At which order in the interaction does each density-matrix bound fail? HPOH⁺, (6e, 6o)

The model geometry is planar Cs, with these bond lengths in Å: P–O 1.57; O–H1 0.98; P–H2 1.44. Angles: H1–O–P 118°, H2–P–O 95°. Dihedral: H1–O–P–H2 180°. H is the Coulomb Hamiltonian of 6 electrons in the 6 active orbitals of a ¹A′ CASSCF/cc-pVDZ solution, with 9 inner orbitals (8 a′, 1 a″) kept full. The orbitals listed are the canonical Hartree–Fock orbitals of this H. This finite model is defined by its integrals in double precision, and its lower bounds say nothing about the continuum.

Orbitals (Cs labels; main atomic weights):
1 (a′): σ(O–H1); O 2p 66%, H1 1s 18%
2 (a′): σ(P–O); O 2p 69%, P 3p 19%
3 (a″): π(P–O); O 2p 83%, P 3p 16%
4 (a″): π*(P–O); P 3p 55%, O 2p 13%, non-valence 32%
5 (a′): σ*(P–O); P 3p 44%, O 2p 13%, non-valence 27%
6 (a′): σ*(O–H1); H1 1s 55%, O 2p 22%, non-valence 14%

The determinant Φ with occupations |222000⟩ lies at −416.4505 hartree. E is H's lowest singlet eigenvalue, in millihartree (mEh) from there, and −E will be called the correlation energy. Now let F be Φ's Fock operator and H(λ) = F + λ(H − F), with integrals again in double precision. E(λ) is its lowest singlet eigenvalue minus ⟨Φ|H(λ)|Φ⟩. How do the lower bounds on E(λ)/λ² depend on λ?

Energy bounds are rounded outwards (lower ones down, upper ones up). The gaps and percentages that follow come from the printed numbers.

⟨H⟩ is linear in the one- and two-electron density matrices (the moments), so its minimum under conditions that every state obeys is a lower bound, here certified in interval arithmetic. The minimizing moments are called the optimum. With annihilators a, occupations n = a†a and their total N, ⟨B†B⟩ ≥ 0 for any linear combination B of monomials aa (D), a†a† (Q) or a†a (G). For aaa (T1) or a†aa (T2), the three-electron terms cancel in ⟨B†B + BB†⟩ ≥ 0. The moments are spin-invariant, and obey the sum rules ⟨X(N − 6)⟩ = ⟨XS_z⟩ = 0 for X = 1 or a†a.

The orbital energies are −1138, −1017, −840, 177, 450, 544 mEh. As λ → 0, E/λ² tends to the MP2 energy. In it, moving electrons i,j → a,b gives −c(x² + y² − xy)/Δ, with the repulsion integrals x = (i,a|j,b) and y = (i,b|j,a), the rise Δ in orbital energies, and c = 1, 2 or 4 orderings of the indices. The largest terms are:
2,3 → 4,5: (2,4|3,5) = −15 and (2,5|3,4) = −109, so −4×(15² + 109² − 15×109)/2484 = −16.9
3,3 → 4,4: (3,4|3,4) = 170, so −170²/2034 = −14.2
1,3 → 4,5: (1,4|3,5) = −15 and (1,5|3,4) = −87, so −4×(15² + 87² − 15×87)/2605 = −10.0
2,3 → 4,6: (2,4|3,6) = 10 and (2,6|3,4) = 83, so −4×(10² + 83² − 10×83)/2578 = −9.6
1,2 → 5,6: (1,5|2,6) = −52 and (1,6|2,5) = 44, so −4×(52² + 44² + 52×44)/3149 = −8.8
1,3 → 4,6: (1,4|3,6) = −13 and (1,6|3,4) = −82, so −4×(13² + 82² − 13×82)/2699 = −8.6
1,1 → 6,6: (1,6|1,6) = 128, so −128²/3364 = −4.9
From unrounded integrals, all terms add up to −98.26 (uncertified).

Bounds on E/λ², from above by the numerically exact full-CI state Ψ, with each gap as a share of that correlation energy. Pauli caps each spin orbital at one electron, and – was not solved.
λ | weight of Φ | upper | D+Pauli | DQ | DG | DQG | DQG+T1 | DQG+T1+T2
1/32 | 0.99996 | −98.3063 | −10950 (11039%) | −458 (366%) | −101.77 (3.5%) | −99.128 (0.84%) | −98.4356 (0.13%) | –
1/16 | 0.99986 | −98.3562 | −5712 (5707%) | −462 (370%) | −101.86 (3.6%) | −99.199 (0.86%) | −98.4911 (0.14%) | –
1/8 | 0.9994 | −98.4702 | −3101 (3049%) | −470 (377%) | −102.07 (3.7%) | −99.371 (0.91%) | −98.6265 (0.16%) | −98.4713 (0.0011%)
1/4 | 0.9977 | −98.7598 | −1813 (1736%) | −487 (393%) | −102.60 (3.9%) | −99.827 (1.1%) | −98.999 (0.24%) | −98.7675 (0.0078%)
1/2 | 0.9905 | −99.6361 | −1206 (1110%) | −522 (424%) | −104.14 (4.5%) | −101.232 (1.6%) | −100.187 (0.55%) | −99.6885 (0.053%)
1 | 0.958 | −103.125 | −975 (845%) | −595 (477%) | −109.73 (6.4%) | −106.61 (3.4%) | −104.873 (1.7%) | −103.476 (0.34%)
2 | 0.638 | −131.73 | −924 (601%) | −785 (496%) | −142.81 (8.4%) | −140.23 (6.5%) | −136.18 (3.4%) | −134.06 (1.8%)
−1/2 | 0.9908 | −98.0071 | −2013 (1954%) | −398 (306%) | −101.43 (3.5%) | −99.205 (1.2%) | −98.609 (0.61%) | −98.0349 (0.028%)
−1 | 0.963 | −98.268 | −1214 (1135%) | −353 (259%) | −102.86 (4.7%) | −100.97 (2.7%) | −100.44 (2.2%) | −98.476 (0.21%)
seconds at λ = 1 | – | – | 0.02 | 0.02 | 0.04 | 0.05 | 0.09 | 0.5

If a gap in E goes as λᵖ, then doubling λ multiplies the gap in E/λ² by 2ᵖ⁻².
conditions | λ | p
D+Pauli | 1/32 to 1/16 | 2 + log₂(5613.6438/10851.6937) = 1.0
DQ | 1/32 to 1/16 | 2 + log₂(363.6438/359.6937) = 2.0
DG | 1/32 to 1/16 | 2 + log₂(3.5038/3.4637) = 2.0
DQG | 1/32 to 1/16 | 2 + log₂(0.8428/0.8217) = 2.0
DQG+T1 | 1/32 to 1/16 | 2 + log₂(0.1349/0.1293) = 2.1
DQG+T1+T2 | 1/4 to 1/2 | 2 + log₂(0.0524/0.0077) = 4.8
To judge by these couplings: D+Pauli fails already at first order; DQ, DG, DQG and DQG+T1 get the second-order (MP2) term wrong; DQG+T1+T2 has an error that falls much faster than λ².

An eigenvalue is the least value of a condition's mean square over B with coefficients of norm 1. These are uncertified, like the moments below (– if above −10⁻⁵).
λ | 1/8 | 1/4 | 1/2 | 1 | 2 | −1/2 | −1
G at the DQ optimum | −0.021 | −0.085 | −0.32 | −0.97 | −2.0 | −0.20 | −0.48
T1 at the DQG optimum | −0.00002 | −0.00010 | −0.00050 | −0.0033 | −0.023 | −0.00022 | −0.00061
T2 at the DQG optimum | −0.00003 | −0.00012 | −0.00062 | −0.0042 | −0.032 | −0.00036 | −0.0011

At λ = 1/4, the DQ optimum violates G, for example on orbitals 1 [σ(O–H1)], 2 [σ(P–O)], 5 [σ*(P–O)] and 6 [σ*(O–H1)]. Take B₁ = a†₅↑a₂↑, B₂ = a†₆↓a₁↓, B₃ = a†₁↑a₆↑ and B₄ = a†₂↓a₅↓.
rounded mean of | Ψ | DQ
B₁†B₁ = n₂↑(1−n₅↑) = n₂↑ − n₂↑n₅↑ | 0.999 | 0.996
B₂†B₂ = n₁↓(1−n₆↓) = n₁↓ − n₁↓n₆↓ | 0.999 | 0.996
B₃†B₃ = (1−n₁↑)n₆↑ = n₆↑ − n₁↑n₆↑ | 0.000 | 0.004
B₄†B₄ = (1−n₂↓)n₅↓ = n₅↓ − n₂↓n₅↓ | 0.000 | 0.004
B₁†B₂ = a†₂↑a₅↑a†₆↓a₁↓ = −a†₂↑a†₆↓a₅↑a₁↓ | 0.000 | 0.000
B₁†B₃ = a†₂↑a₅↑a†₁↑a₆↑ = −a†₁↑a†₂↑a₆↑a₅↑ | −0.007 | −0.062
B₁†B₄ = a†₂↑a₅↑a†₂↓a₅↓ = a†₂↑a†₂↓a₅↓a₅↑ | −0.010 | −0.040
B₂†B₃ = a†₁↓a₆↓a†₁↑a₆↑ = a†₁↑a†₁↓a₆↓a₆↑ | −0.010 | −0.043
B₂†B₄ = a†₁↓a₆↓a†₂↓a₅↓ = −a†₁↓a†₂↓a₆↓a₅↓ | −0.007 | −0.062
B₃†B₄ = a†₆↑a₁↑a†₂↓a₅↓ = −a†₂↓a†₆↑a₅↓a₁↑ | 0.000 | 0.000
For B = B₁ + B₂ + 7B₃ + 7B₄, the last column gives ⟨B†B⟩ = 0.996 + 0.996 + 49×0.004 + 49×0.004 + 2×0.000 − 14×0.062 − 14×0.040 − 14×0.043 − 14×0.062 + 98×0.000 = −0.514, against 1.522 in Ψ.

At λ = 1/4, the DQG optimum violates T1, for example on orbitals 2 [σ(P–O)], 5 [σ*(P–O)] and 6 [σ*(O–H1)]. Take B₁ = a₆↓a₆↑a₂↑ and B₂ = a₆↓a₅↑a₂↑ (braces are anticommutators).
rounded mean of | Ψ | DQG
{B₁†, B₁} = n₂↑n₆↑n₆↓ + (1−n₂↑)(1−n₆↑)(1−n₆↓) = 1 − n₂↑ − n₆↑ − n₆↓ + n₂↑n₆↑ + n₂↑n₆↓ + n₆↑n₆↓ | 0.000511 | 0.000487
{B₂†, B₂} = n₂↑n₅↑n₆↓ + (1−n₂↑)(1−n₅↑)(1−n₆↓) | 0.000214 | 0.000186
{B₁†, B₂} = [n₂↑n₆↓ − (1−n₂↑)(1−n₆↓)]a†₆↑a₅↑ = −(1 − n₂↑ − n₆↓)a†₆↑a₅↑ | 0.000320 | 0.000323
In the last column the cross term's size exceeds the Cauchy–Schwarz limit √(0.000487×0.000186) = 0.000301. For B = B₁ − 2B₂, ⟨B†B + BB†⟩ = 0.000487 + 4×0.000186 − 4×0.000323 = −0.000061, against 0.000087 in Ψ.

At λ = 2, the DQ optimum violates G, for example on orbitals 3 [π(P–O)] and 4 [π*(P–O)]. For B = a†₃↑a₄↑, B†B = (1−n₃↑)n₄↑ = n₄↑ − n₃↑n₄↑ has the mean 0.155 in Ψ, but −0.500 in that optimum.

At λ = 2, the DQG optimum violates T2, for example on orbitals 2 [σ(P–O)], 4 [π*(P–O)], 5 [σ*(P–O)] and 6 [σ*(O–H1)]. Take B₁ = a†₅↓a₆↑a₂↑, B₂ = a†₄↓a₄↑a₂↑ and B₃ = a†₅↓a₅↑a₂↑.
rounded mean of | Ψ | DQG
{B₁†, B₁} = n₂↑(1−n₅↓)n₆↑ + (1−n₂↑)n₅↓(1−n₆↑) = n₅↓ − n₂↑n₅↓ + n₂↑n₆↑ − n₅↓n₆↑ | 0.089 | 0.089
{B₂†, B₂} = n₂↑n₄↑(1−n₄↓) + (1−n₂↑)(1−n₄↑)n₄↓ | 0.056 | 0.063
{B₃†, B₃} = n₂↑n₅↑(1−n₅↓) + (1−n₂↑)(1−n₅↑)n₅↓ | 0.047 | 0.025
{B₁†, B₂} = [n₂↑ + (1−n₂↑)]a†₄↓a†₆↑a₅↓a₄↑ = a†₄↓a†₆↑a₅↓a₄↑ | 0.001 | 0.000
{B₁†, B₃} = [n₂↑(1−n₅↓) − (1−n₂↑)n₅↓]a†₆↑a₅↑ = (n₂↑ − n₅↓)a†₆↑a₅↑ | 0.033 | 0.042
{B₂†, B₃} = [n₂↑ + (1−n₂↑)]a†₄↑a†₅↓a₅↑a₄↓ = a†₄↑a†₅↓a₅↑a₄↓ | −0.029 | −0.030
For B = B₁ − B₂ − 2B₃, the last column gives ⟨B†B + BB†⟩ = 0.089 + 0.063 + 4×0.025 − 2×0.000 − 4×0.042 − 4×0.030 = −0.036, against 0.083 in Ψ.

At λ = −1, the DG optimum violates Q, for example on orbitals 1 [σ(O–H1)], 2 [σ(P–O)], 5 [σ*(P–O)] and 6 [σ*(O–H1)]. Take B₁ = a†₆↑a†₆↓, B₂ = a†₅↑a†₅↓, B₃ = a†₂↑a†₂↓ and B₄ = a†₁↑a†₁↓.
rounded mean of | Ψ | DG
B₁†B₁ = (1−n₆↑)(1−n₆↓) = 1 − n₆↑ − n₆↓ + n₆↑n₆↓ | 0.9837 | 0.9832
B₂†B₂ = (1−n₅↑)(1−n₅↓) = 1 − n₅↑ − n₅↓ + n₅↑n₅↓ | 0.9800 | 0.9798
B₃†B₃ = (1−n₂↑)(1−n₂↓) = 1 − n₂↑ − n₂↓ + n₂↑n₂↓ | 0.0031 | 0.0033
B₄†B₄ = (1−n₁↑)(1−n₁↓) = 1 − n₁↑ − n₁↓ + n₁↑n₁↓ | 0.0029 | 0.0032
B₁†B₂ = a₆↓a₆↑a†₅↑a†₅↓ = a†₅↑a†₅↓a₆↓a₆↑ | 0.0007 | 0.0027
B₁†B₃ = a₆↓a₆↑a†₂↑a†₂↓ = a†₂↑a†₂↓a₆↓a₆↑ | 0.0264 | 0.0379
B₁†B₄ = a₆↓a₆↑a†₁↑a†₁↓ = a†₁↑a†₁↓a₆↓a₆↑ | 0.0324 | 0.0406
B₂†B₃ = a₅↓a₅↑a†₂↑a†₂↓ = a†₂↑a†₂↓a₅↓a₅↑ | 0.0363 | 0.0446
B₂†B₄ = a₅↓a₅↑a†₁↑a†₁↓ = a†₁↑a†₁↓a₅↓a₅↑ | 0.0265 | 0.0394
B₃†B₄ = a₂↓a₂↑a†₁↑a†₁↓ = a†₁↑a†₁↓a₂↓a₂↑ | 0.0009 | 0.0002
For B = B₁ + B₂ − 9B₃ − 9B₄, the last column gives ⟨B†B⟩ = 0.9832 + 0.9798 + 81×0.0033 + 81×0.0032 + 2×0.0027 − 18×0.0379 − 18×0.0406 − 18×0.0446 − 18×0.0394 + 162×0.0002 = −0.3977, against 0.4081 in Ψ.

The DQ gap is 74 times the DG gap with repulsion (λ = 1), and 55 times it with attraction (λ = −1).